Bounds on ground-state correlations in the Kondo lattice model on the chain at n = 3/5

Spin-½ electrons move on an infinite one-dimensional lattice. Each site i also has a localized spin ½, labelled i′. The bonds are j–(j+1). Each site has two bonds.

  H = −Σ_bonds t T_ij + Σ_sites J_K S_i·S_i′,

with T_ij = Σ_σ (c†_iσ c_jσ + h.c.), n_i = n_i↑ + n_i↓ and S_i the spin at i. Here t = 1 and J_K = −2. There are n = 3/5 electrons per site, and e is the ground-state energy per site. What can be proved about ⟨S_0·S_0′⟩ and ⟨d_0⟩, with d_i = n_i↑ n_i↓, and about other local means, in any ground state averaged over the translations and point symmetries of H?

Bounds and proved ranges are rounded outwards (lower ends down, upper ends up), and a tiny safety margin can shift even round values. Percentages and ratios come from the printed numbers.

Averaging also over spin rotations changes none of the means bounded here. The state's expectation values (moments) have the given density, and obey four more kinds of constraint. Minimizing and maximizing a mean over all symmetric moments that do so is a semidefinite program, whose dual certifies the range.

Positivity: ⟨O†O⟩ ≥ 0 for every O on one bond, and for all linear combinations of the following. Operators are taken from windows: those of radius 0 to 3, counted in bonds, around the site 0 hold 1, 3, 5 and 7 sites. The largest supplies c_i; {b_i, S_i′ c_i}. That of radius 2 supplies S_i; {n_i, n_i², S_i S_i′}; c_i c_i; c†_i c_j; c_i c_j; ñ_i c_j; S_i c_j; c†_i c_j c_j; S_i S_j; c†_i c_j c_k; ñ_i c_l. Here a pair i, j is a bond; a triple i, j, k is any three connected sites; l is two bonds from i; ñ_i = n_i − 1; b_iσ = (2n_i,−σ − 1)c_iσ. Adjoints and all spin components are included, and an index may be primed. These involve 721 moments and give e ≥ −1.1925.

Energy: a ground state lies below every trial state. Uncorrelated sites, filled at random so as to minimize just the on-site terms, have energy −0.3. A Fermi sea among frozen local spins (hardly any net spin) gives e ≤ −1.1077. Matrix-product states of bond dimension 16, 40 and 100 give e ≤ −1.1416, −1.1484 and −1.1495. So the moments' energy is held below −1.1495.

Stationarity: ⟨[H, O]⟩ = 0 for every number-conserving O. A search among O of low degree gave 16 independent equations with no new moments, raising the bound to −1.1918.

Stability: the state is a ground state of H − μN for some chemical potential μ, so ⟨O†[H − μN, O]⟩ ≥ 0. This is imposed for linear combinations of one-site operators from the window of radius 2. Since μ is unknown, they have to conserve N. For Hermitian O it is the sum rule ⟨[O, [H, O]]⟩ ≥ 0, and with X_ij = Σ_σ (c†_iσ c_jσ + h.c.) n_i,−σ:
  O = n_0 gives 2⟨T_01⟩ ≥ 0;
  O = d_0 gives 2⟨X_01⟩ ≥ 0;
  O = Sᶻ_0 gives (4/3)⟨S_0·S_0′⟩ + 0.5⟨T_01⟩ ≥ 0.

The table has the proved ranges as constraints are added, and then as some are weakened again.
constraints | ⟨S_0·S_0′⟩ | ⟨d_0⟩ | seconds
single bonds and energy | −0.0253 to 0.1498 | 0.000 to 0.206 | 0.1
positivity and energy | 0.0497 to 0.1312 | 0.026 to 0.118 | 4
+ stationarity | 0.0606 to 0.1146 | 0.046 to 0.097 | 3
+ stability | 0.0660 to 0.1146 | 0.046 to 0.097 | 3
all four, with the mean-field ceiling −1.1077 | 0.0592 to 0.1232 | 0.035 to 0.110 | 3
no energy ceiling | −0.0001 to 0.1501 | 0.000 to 0.301 | 3
no energy ceiling and no stability | −0.4200 to 0.1501 | 0.000 to 0.301 | 3
For ⟨S_0·S_0′⟩, stationarity narrows the range by 34%, and stability then narrows it by 10%. With no ceiling it is 3.1 times as wide, and there stability cuts 74% of the range. For ⟨d_0⟩, stationarity narrows the range by 45%. With no ceiling it is 5.9 times as wide.

With all constraints, and P_ij = c†_i↑ c†_i↓ c_j↓ c_j↑ + h.c., the proved ranges are these, beside uncertified values.
mean | bonds apart | proved range | best trial state | mean field
⟨d_0⟩ | 0 | 0.046 to 0.097 | 0.068 | 0.067
⟨T_01⟩ | 1 | 0.920 to 1.023 | 0.965 | 0.957
⟨T_02⟩ | 2 | 0.360 to 0.687 | 0.517 | 0.478
⟨T_03⟩ | 3 | −0.171 to 0.298 | 0.097 | 0.060
⟨S_0·S_0′⟩ | 0 | 0.0660 to 0.1146 | 0.0921 | 0.0755
⟨S_0′·S_1′⟩ | 1 | −0.469 to 0.243 | −0.064 | 0.000
⟨S_0·S_1⟩ | 1 | −0.124 to −0.050 | −0.090 | −0.081
⟨S_0′·S_2′⟩ | 2 | −0.719 to 0.250 | −0.266 | −0.250
⟨S_0·S_2⟩ | 2 | −0.121 to 0.026 | −0.041 | −0.043
⟨S_0·S_3⟩ | 3 | −0.166 to 0.163 | 0.010 | 0.0002
⟨S_0′·S_3′⟩ | 3 | −0.730 to 0.250 | 0.138 | 0.000
⟨n_0 n_1⟩ | 1 | 0.183 to 0.300 | 0.230 | 0.226
⟨n_0 n_2⟩ | 2 | 0.236 to 0.411 | 0.324 | 0.326
⟨n_0 n_3⟩ | 3 | 0.216 to 0.489 | 0.355 | 0.358
⟨P_01⟩ | 1 | 0.050 to 0.161 | 0.097 | 0.097
⟨P_02⟩ | 2 | −0.045 to 0.130 | 0.029 | 0.032

The sign of the spin correlation is antiferromagnetic for ⟨S_0·S_1⟩, and ferromagnetic for ⟨S_0·S_0′⟩, and left open for ⟨S_0′·S_1′⟩, ⟨S_0′·S_2′⟩, ⟨S_0·S_2⟩, ⟨S_0·S_3⟩ and ⟨S_0′·S_3′⟩. The ranges exclude none of the mean-field values. The energy itself is known to 5.0% of the 0.8495 gained over the uncorrelated sites: −1.1918 ≤ e ≤ −1.1495.